Particular solutions in a notched hexagon

The vertices are A(0, 0), B(2, 2), C(4, 2), D(4, 3), E(3, 4) and F(1, 4), anticlockwise. Enclose the lowest eigenvalues of the continuum −∇² with hard walls.

Bounds are rounded outwards (lower ones down, upper ones up), and the relative error ε is rounded up.

In polar coordinates about a corner, with θ = 0 on the next side and continuous across the polygon, write [ν] = J_ν(1.84r) sin νθ. If ν is a multiple of 180°/angle, this vanishes on both adjacent sides. The sum u of the terms below solves −∇²u = 1.84²u exactly, and is fitted to be small on the walls. Every fit starts from an accurate finite-element estimate of the level.

corner | angle | terms | r, θ at (2.2, 3) | value there
A | 30.96° | 0.55[5.813] | 3.720, 8.7° | 0.147
B | 225° | 1.4[4/5] + 1.11[8/5] + 0.21[12/5] + 0.68[16/5] + 0.62[4] | 1.020, 78.7° | 1.064
C | 90° | −2.39[2] + 2.84[4] | 2.059, 60.9° | −1.470
D | 135° | 0.49[4/3] − 0.37[8/3] + 0.23[4] | 1.800, 45.0° | 0.018
E | 135° | −0.09[4/3] − 0.9[8/3] + 2.49[4] | 1.281, 51.3° | −0.269
F | 104.04° | 3.29[1.730] + 0.24[3.460] | 1.562, 64.2° | 1.512

side | u at its midpoint, corner by corner | proved bound on its size along the side
AB | 0.736 − 0.185 − 0.333 − 0.236 = −0.018 | 0.024
BC | −0.166 + 0.320 + 0.330 − 0.479 = 0.005 | 0.031
CD | −0.121 + 0.469 + 0.495 − 0.800 = 0.043 | 0.046
DE | 0.414 − 0.366 − 0.024 = 0.024 | 0.047
EF | 0.156 − 0.147 + 0.055 − 0.045 = 0.019 | 0.047
FA | −0.2675 − 0.1319 + 0.3964 = −0.0030 | 0.019

On the disc of radius 1 about (2.2, 3), the angular mean of u is 1.002 J₀(1.84r), whose square integrates to 1.002²π×1²(J₀² + J₁²), with J₀ = 0.317 and J₁ = 0.582 at the rim. So ‖u‖ ≥ 1.17. Then ε = (wall maximum)√area/‖u‖ ≤ 0.047√7.5/1.17 ≤ 0.12, and Moler–Payne puts a level between 1.84²/(1 ± ε), in [3.02, 3.85]. It is λ₁, since finite elements prove λ₂ ≥ 6.29. Longer sums, with the wavenumber refitted, give:

terms | relative error ε | lower | upper | time
24 | 0.0029 | 3.425 | 3.446 | 0.3 s
32 | 0.00045 | 3.4341 | 3.4373 | 0.3 s
40 | 9.0×10⁻⁵ | 3.43537 | 3.43599 | 0.4 s
48 | 1.3×10⁻⁵ | 3.435635 | 3.435726 | 0.4 s

With one corner left out and all 40 terms placed at the others, ε is 0.24 without B (ν = 4/5), 0.020 without E (ν = 4/3), 0.011 without D (ν = 4/3), 0.0050 without F (ν = 1.730), 8.8×10⁻⁵ without A (ν = 5.813) and 7.6×10⁻⁵ without C (ν = 2).

Higher levels are enclosed in the same way, and numbered by finite-element bounds on their neighbours.

level | the one before ≤ | the next ≥ | ε, 48 terms | enclosure
2 | 3.44 | 8.97 | 1.7×10⁻⁵ | 6.33727 to 6.33749
3 | 6.34 | 11.8 | 2.5×10⁻⁵ | 9.06352 to 9.06398
4 | 9.07 | 12.0 | 6.1×10⁻⁵ | not identified